Excited levels of a sum of two powers, bounded by tangent power laws

In the continuum in three dimensions, H = −∇² + V(r) (ħ = 1, mass ½), with V(r) = r² + 4r^(3/2). A level (n,ℓ) has n radial nodes and angular momentum ℓ. Bound (0,5), (1,4), (2,2), (3,1), (2,3), (3,4), (2,8), (0,12) and (8,1), with errors relative to each level's kinetic energy.

Bounds are rounded outwards (lower ones down, upper ones up). Errors and gaps come from the printed numbers.

Here V′ = 6√r + 2r is positive, and V″ = 3/√r + 2. If V is a convex function of h(r), each tangent c + a h lies below V and bounds every level from below, by min–max. Concavity gives upper bounds. Any contact radius t is valid. The tables round the best t, and give the tangent's a and c, the level in the potential a h, and the bound that results. Errors are measured from the middle of the node count's intervals, in the last table.

For h = −1/r, rV″ + 2V′ = 15√r + 6r is positive, so V is convex in h. Then a = 6t^(5/2) + 2t³ and c = 10t^(3/2) + 3t². The Coulomb levels give E ≥ c − 0.25a²/N², with N = n + ℓ + 1. This is best where t³V′ = 6t^(7/2) + 2t⁴ equals 2N².
level | N | t | a | c | level of a h | lower | error
(0,5) | 6 | 1.83 | 39.44 | 34.80 | −10.80 | 24.0 | 14%
(1,4) | 6 | 1.83 | 39.44 | 34.80 | −10.80 | 24.0 | 38%
(2,2) | 5 | 1.66 | 30.45 | 29.65 | −9.27 | 20.3 | 65%
(3,1) | 5 | 1.66 | 30.45 | 29.65 | −9.27 | 20.3 | 81%
(2,3) | 6 | 1.83 | 39.44 | 34.80 | −10.80 | 24.0 | 56%
(3,4) | 8 | 2.1 | 56.87 | 43.66 | −12.63 | 31.0 | 59%
(2,8) | 11 | 2.5 | 90.54 | 58.28 | −16.94 | 41.3 | 35%
(0,12) | 13 | 2.8 | 122.62 | 70.37 | −22.24 | 48.1 | 7.0%
(8,1) | 10 | 2.4 | 81.19 | 54.46 | −16.48 | 37.9 | 91%

For h = r², rV″ − V′ = −3√r is negative, so V is concave in h. Then a = 3/√t + 1 and c = t^(3/2). The oscillator gives E ≤ c + M√a, with M = 4n + 2ℓ + 3. This is best where t³V′ = 6t^(7/2) + 2t⁴ equals 0.5M².
level | M | t | a | c | level of a h | upper | error
(0,5) | 13 | 1.91 | 3.1707 | 2.640 | 23.148 | 25.79 | 1.3%
(1,4) | 15 | 2.1 | 3.0702 | 3.043 | 26.283 | 29.33 | 3.2%
(2,2) | 15 | 2.1 | 3.0702 | 3.043 | 26.283 | 29.33 | 4.9%
(3,1) | 17 | 2.2 | 3.0226 | 3.263 | 29.556 | 32.82 | 5.5%
(2,3) | 17 | 2.2 | 3.0226 | 3.263 | 29.556 | 32.82 | 4.4%
(3,4) | 23 | 2.6 | 2.8605 | 4.192 | 38.900 | 43.10 | 4.4%
(2,8) | 27 | 2.8 | 2.7928 | 4.685 | 45.122 | 49.81 | 2.8%
(0,12) | 27 | 2.8 | 2.7928 | 4.685 | 45.122 | 49.81 | 0.62%
(8,1) | 37 | 3.4 | 2.627 | 6.27 | 59.97 | 66.3 | 5.5%

For h = r^(3/2), rV″ − V′/2 = r is positive, so V is convex in h. Then a = 4 + 4√t/3 and c = −t²/3. By scaling, E ≥ c + ε a^(4/7), where ε is a node-count bound for −∇² + r^(3/2).
level | ε | t | a | c | level of a h | lower | error
(0,5) | 9.7662 | 1.9 | 5.83787 | −1.2033 | 26.7661 | 25.562 | 0.64%
(1,4) | 10.909 | 2 | 5.8856 | −1.333 | 30.038 | 28.70 | 1.6%
(2,2) | 10.796 | 2 | 5.88562 | −1.333 | 29.727 | 28.39 | 2.4%
(3,1) | 11.968 | 2.2 | 5.9777 | −1.613 | 33.247 | 31.63 | 2.7%
(2,3) | 12.051 | 2.2 | 5.9777 | −1.613 | 33.478 | 31.86 | 2.2%
(3,4) | 15.605 | 2.6 | 6.1499 | −2.253 | 44.060 | 41.80 | 2.4%
(2,8) | 18.08 | 2.8 | 6.2311 | −2.613 | 51.432 | 48.81 | 1.7%
(0,12) | 18.351 | 2.8 | 6.23109 | −2.6133 | 52.2031 | 49.589 | 0.36%
(8,1) | 23.277 | 3.3 | 6.42212 | −3.630 | 67.369 | 63.73 | 3.2%

A validated node count gives the true levels. They are shown with the gap between the best bounds above, the uncertified kinetic energy and mean radius, and the local power 1 + rV″/V′ there:
level | E between | envelope gap | ⟨T⟩ | ⟨r⟩ | power
(0,5) | 25.6355 and 25.6356 | 2.0% | 11.5 | 1.88 | 1.66
(1,4) | 28.908 and 28.909 | 4.8% | 13.0 | 1.98 | 1.66
(2,2) | 28.694 and 28.695 | 7.3% | 12.9 | 1.93 | 1.66
(3,1) | 32.024 and 32.025 | 8.3% | 14.4 | 2.04 | 1.66
(2,3) | 32.182 and 32.183 | 6.6% | 14.5 | 2.08 | 1.66
(3,4) | 42.257 and 42.258 | 6.8% | 19.1 | 2.44 | 1.67
(2,8) | 49.178 and 49.179 | 4.5% | 22.2 | 2.73 | 1.68
(0,12) | 49.6706 and 49.6707 | 0.99% | 22.4 | 2.82 | 1.68
(8,1) | 64.678 and 64.679 | 8.7% | 29.4 | 3.09 | 1.68

Of the eight steps between these levels in order of energy, the envelopes prove (0,5) < (2,2), (1,4) < (3,1), (2,3) < (3,4), (3,4) < (2,8) and (0,12) < (8,1). Convexity in −1/r itself (Baumgartner–Grosse–Martin) puts (1,4) above (0,5), (2,3) above (1,4) and (3,1) above (2,2), in fact by 3.3, 3.3 and 3.3. Concavity in r² puts (2,2) below (1,4) and (3,1) below (2,3), in fact by 0.21 and 0.16.